Cutting the anion of maleimide into fragments: lower bounds in the Hubbard model

The neutral parent is C₄H₃NO₂, with the SMILES O=C1C=CC(=O)N1. Its seven heavy atoms, numbered in that order, have one π orbital each, and the seven bonds are 1–2–3–4–5–6, 2–7 and 5–7. The Hamiltonian is H = −t Σ hᵢⱼ + Σ εᵢnᵢ + U Σ nᵢ↑nᵢ↓, where hᵢⱼ = Σσ (c†ᵢσ cⱼσ + h.c.) hops along a bond. Here t = 1 and U = 3, so energies are in units of t. The site energy εᵢ is −1 on oxygens 1 and 6, −3 on nitrogen 7, and 0 elsewhere.

We bound E₀, the lowest energy of this finite lattice model with nine π electrons, using interacting pieces of at most five atoms.

Bounds are rounded outwards (lower ones down, upper ones up). Gaps and percentages come from the printed numbers.

From above, the best determinant found gives −7.022 and a Lanczos vector of spin 1/2 over 735 determinants gives E₀ ≤ −7.607, with a hopping energy of −7.02. For a lower bound, put xᵢ = nᵢ − 1 and qᵢ = xᵢ²/2. Since Σxᵢ = 2, the on-site terms equal 3Σqᵢ − x₁ − x₆ − 3x₇ − 2, and any multiple μ(Σxᵢ − 2) can be subtracted. If H is cut into pieces, E₀ is at least the sum of their lowest eigenvalues, each taken over all electron numbers N and spins S (Anderson's bound).

Start with the bonds. Each term is shared equally among those of the seven pieces that contain it. Here μ = 1.2, which leaves a constant of 0.4. Like pieces share a row.

piece | how many | N, S | energy ≥
−h₁₂ + 3q₁ + q₂ − 2.2x₁ − 0.4x₂ | 2 | 2, 0 | −1.531
−h₂₃ + q₂ + 1.5q₃ − 0.4x₂ − 0.6x₃ | 2 | 2, 0 | −1.476
−h₂₇ + q₂ + 1.5q₇ − 0.4x₂ − 2.1x₇ | 2 | 3, 1/2 | −1.861
−h₃₄ + 1.5(q₃ + q₄) − 0.6(x₃ + x₄) | 1 | 2, 0 | −1.387

So E₀ ≥ 0.4 − 2×1.531 − 2×1.476 − 2×1.861 − 1.387 = −10.723. The pieces' ground states disagree: ⟨q₂⟩ is 0.103 in {2, 7} but 0.212 in {1, 2} (the symmetry-averaged trial state has 0.177). Moving a little of a term to the piece where it contributes the higher energy raises the sum.

The next table tunes the shares, then adds a free-electron piece that spans the whole graph (its minimum is −Σ|one-electron levels|), and then lets overlapping pieces trade terms Sᵢ·Sⱼ, xᵢxⱼ and longer hops that cancel in the sum. Each entry has its own tuned μ. A piece that lies inside a larger one is dropped. A linking piece is a bond that those rings miss, with its neighbours if that makes at most six.

pieces | how many | atoms in each | equal | tuned | free piece | trades | gap/hopping energy | seconds
bonds | 7 | 2 | −10.565 | −10.455 | −9.066 | −9.066 | 21% | 0.7
stars (an atom and its neighbours) | 5 | 3–4 | −8.865 | −8.330 | −8.231 | −8.060 | 6.5% | 1.9
connected triples | 9 | 3 | −9.562 | −8.725 | −8.443 | −8.244 | 9.1% | 1.9
pentagons with linking pieces | 3 | 4–5 | −8.551 | −8.237 | −8.161 | −7.957 | 5.0% | 3.4
connected sets of four | 11 | 4 | −8.948 | −8.154 | −8.106 | −7.900 | 4.2% | 4.3
bonds with all their neighbours | 5 | 4–5 | −8.567 | −7.868 | −7.868 | −7.710 | 1.5% | 3.5

For the bonds with all their neighbours, the three steps remove 73%, 0% and 16% of the equal shares' gap. The connected sets of four end above the pentagons with linking pieces, although the latter have up to five atoms.

Here is a whole certificate on the bonds with all their neighbours, with the shares from the column “trades” rounded. Here μ = 0.64, which leaves a constant of −0.72. Copies are images under the symmetry (1↔6, 2↔5, 3↔4). A piece's slack is its mean in the symmetry-averaged trial state less its bound.

piece | copies | N, S | energy ≥ | slack
−0.86h₁₂ − 0.05h₁₄ − 0.21h₁₇ − 0.66h₂₃ + 0.2h₂₄ − 0.55h₂₇ − 0.33h₃₄ + 0.03h₃₇ + 0.04h₄₇ + 2.67q₁ + 2.66q₂ + 1.83q₃ + 0.4q₄ + 0.58q₇ − 1.39x₁ − 0.51x₂ − 0.18x₃ + 0.03x₄ − 0.54x₇ + 0.02(x₁x₂ + x₁x₃ + x₂x₇) − 0.02(x₁x₇ + x₃x₄) + 0.16x₂x₃ + 0.03x₂x₄ + 0.06x₃x₇ − 0.07x₄x₇ − 0.05S₁·S₂ − 0.01S₁·S₃ − 0.23S₁·S₇ + 0.01S₂·S₄ − 0.2S₂·S₇ − 0.12S₃·S₄ − 0.18S₃·S₇ + 0.13S₄·S₇ | 2 | 6, 0 | −1.799 | 0.023
−0.11h₁₂ − 0.05h₁₃ + 0.03h₁₅ + 0.04h₁₇ − 0.07h₂₃ − 0.01h₂₅ − 0.12h₂₇ + 0.01(h₃₅ + h₃₇) − 0.18h₅₇ + 0.33q₁ + 0.29q₂ + 0.02(q₃ + q₅) + 0.92q₇ − 0.25x₁ − 0.16x₂ − 0.02x₃ − 1.05x₇ − 0.02(x₁x₂ + x₁x₃ + x₂x₃) + 0.02x₁x₇ + 0.04x₂x₇ + 0.01x₃x₇ − 0.06x₅x₇ + 0.05(S₁·S₂ + S₃·S₇) + 0.01S₁·S₃ + 0.23S₁·S₇ + 0.03S₂·S₃ + 0.02S₂·S₅ + 0.09S₂·S₇ + 0.11S₅·S₇ | 2 | 5, 1/2 | −0.884 | 0.012
−0.21(h₂₃ + h₄₅) − 0.15(h₂₄ + h₃₅) − 0.05h₂₅ − 0.34h₃₄ + 0.03(q₂ + q₅) + 0.75(q₃ + q₄) − 0.04(x₂ + x₅) − 0.47(x₃ + x₄) − 0.14(x₂x₃ + x₄x₅) − 0.03(x₂x₄ + x₃x₅) + 0.04x₃x₄ − 0.03(S₂·S₃ + S₄·S₅) − 0.01(S₂·S₄ + S₃·S₅) − 0.04S₂·S₅ + 0.24S₃·S₄ | 1 | 6, 0 | −0.695 | 0.022
−0.03(h₁₂ + h₁₅ + h₂₆ + h₅₆) + 0.05(h₁₃ + h₁₄ + h₃₆ + h₄₆) + 0.17(h₁₇ + h₆₇) − 0.06(h₂₃ + h₂₄ + h₃₅ + h₄₅) + 0.07h₂₅ − 0.15(h₂₇ + h₅₇) − 0.08(h₃₇ + h₄₇) + 0.07(x₂ + x₅) − 0.46x₇ | 1 | free | −0.977 | 0.059

So E₀ ≥ −0.72 − 2×1.799 − 2×0.884 − 0.695 − 0.977 = −7.758. The slacks of all copies add up to 0.151, which is this certificate's gap, and 39% of that lies in the free piece. The best entry in the table of all the cuts gives −7.710 ≤ E₀ ≤ −7.607.